Sum-rule bounds on the π polarizability of acetaldehyde enolate

Acetaldehyde enolate, C₂H₃O⁻, is the planar all-trans zigzag CH₂–CH–O, numbered 1 to 3 in that order. Its chain bonds lie in the yz plane at ±30° to +y, with the even atoms towards +z, and all its angles are 120°. It has C1–C2 = 1.39, C2–O3 = 1.27 and C–H = 1.09 Å. Ĥ is the Coulomb Hamiltonian of 4 π electrons (20 more are frozen) in 3 orbitals: π₁² π₂² of Hartree–Fock (RHF) in cc-pVDZ, and the virtual π combination closest to the STO-3G space. Its rounded integrals define a finite-basis problem, not the continuum one. Energies are in Eh, with totals counted from E(RHF) = −152.293 Eh. The Fock levels are π₁ −0.256 (53% on O3), π₂ −0.046 (64% on C1) and π₃ 0.567 (58% on C2). Percentages are uncertified weights of orbitals on atoms and, below, of vectors in excitations i → a of the RHF determinant (only the largest are listed).

ψ is the lowest of 6 ¹A′ states (in Cs). An excited state n, at ω above it, has strength s = |⟨n|Y|ψ⟩|², where Y sums the electrons' coordinates. Bound α_yy = 2Σs/ω, and likewise α_zz, in atomic units, from the sums m_k = Σsωᵏ, which are expectation values in ψ, and a sharp floor under ω. Bounds are rounded outwards. Widths are taken from the printed bounds; other table entries, intermediate steps and diagnostics use unrounded values.

Y takes ψ into 5 excited ¹A′ states, as 91% π₂ → π₃ and 4.1% π₁ π₂ → π₃². The lowest (89% π₂ → π₃) has ω ≥ Δ = 0.364. Both ψ and Δ come from an untimed diagonalization, and are then verified. The sums are m₀ = 2.92633, m₁ = 1.08382, m₂ = 0.409155 and m₃ = 0.162056. Putting every ω at Δ gives Unsöld's α_yy ≤ 2m₀/Δ = 5.8527/0.364 ≈ 16.1. The mean is a₁ = m₁/m₀ = 0.37037, so by convexity α_yy ≥ 5.8527/0.37037 ≈ 15.80. With the variance b₁² = m₂/m₀ − a₁² ≈ 0.00265, the worst case is a 2×2 matrix with elements a₁, b₁ and a* that has one level at Δ. That needs a* = 0.364 + 0.00265/(0.37037 − 0.364) ≈ 0.780, so α_yy ≤ 5.8527/(0.37037 − 0.00265/0.7796) ≈ 15.95. From m₃ the true element is a₂ ≈ 0.9879, and 5.8527/(0.37037 − 0.00265/0.9879) ≈ 15.917 is a lower bound again. In general the sums through m_2k fix k Lanczos steps, and α_yy = 2m₀/(a₁ − b₁²/(a₂ − b₂²/…)). As the derivatives of 1/ω alternate in sign, this is too low when cut off after a_k (Gauss), and too high when closed by the a* that puts a pole at Δ (Radau):
k | a_k | b_k | a* | α_yy ≥ | ≤ | width/middle
1 | 0.3704 | 0.05144 | 0.7796 | 15.80 | 15.95 | 0.94%
2 | 0.9879 | 0.2225 | 0.6018 | 15.917 | 15.929 | 0.075%
3 | 0.8863 | 0.3016 | 0.6838 | 15.9244 | 15.9258 | 0.0088%

The 3 steps take 0.3 ms. At k = 2, Gauss puts the rounded strengths 2.906 at 0.366 and 0.020 at 0.992, and Radau 2.845 at 0.364, 0.069 at 0.504 and 0.012 at 1.092. The uncertified spectrum's main lines are 2.87 at 0.365 (89% π₂ → π₃) and 0.0354 at 0.522 (81% π₁ → π₃). Radau's pole at Δ gives 98% of its bound, and the real level 99% of α_yy. The upper side has 25% of the unrounded slack. The oscillator strengths sum to 2m₁ = 2.17, against 4 active electrons.

Z takes ψ into 5 excited ¹A′ states, as 79% π₁ → π₃ and 18% π₂ → π₃. The lowest (89% π₂ → π₃) has ω ≥ Δ = 0.364. Here m₀ = 0.6737, so α_zz ≤ 1.347/0.364 ≈ 3.71, and then:
k | a_k | b_k | a* | α_zz ≥ | ≤ | width/middle
1 | 0.5268 | 0.1047 | 0.4313 | 2.55 | 2.69 | 5.3%
2 | 0.8049 | 0.3165 | 0.6321 | 2.625 | 2.643 | 0.68%
3 | 0.8662 | 0.3071 | 0.7667 | 2.6370 | 2.6395 | 0.095%

By each table's last row, the difference α_yy − α_zz lies in [13.2849, 13.2888], and its sign is settled at k = 1. At a frequency ν < 0.364, 2/ω becomes 1/(ω − ν) + 1/(ω + ν). At k = 3, the ν² coefficient of α_yy lies in [118.82, 118.94], and α_yy(ν) in:
ν | k = 1 | k = 2 | k = 3
0.11 | [17.33, 17.55] | [17.493, 17.513] | [17.5054, 17.5086]
0.22 | [24.41, 25.08] | [24.892, 24.990] | [24.943, 24.969]
0.33 | [76.6, 89.1] | [84.7, 88.3] | [86.1, 87.9]

Changing C1–C2 from 1.39 Å, with new orbitals:
C1–C2 | Δ | m₀ | a₁ | b₁ | α_yy at k = 1 | at k = 3
1.20 Å | 0.439 | 2.442 | 0.4462 | 0.0497 | [10.945, 11.024] | [11.0107, 11.0114]
1.50 Å | 0.326 | 3.167 | 0.3391 | 0.0621 | [18.67, 19.03] | [18.9698, 18.9733]
1.70 Å | 0.273 | 3.419 | 0.3028 | 0.0848 | [22.5, 23.7] | [23.5591, 23.5656]

So α_yy rises at each step from 1.20 Å to 1.70 Å.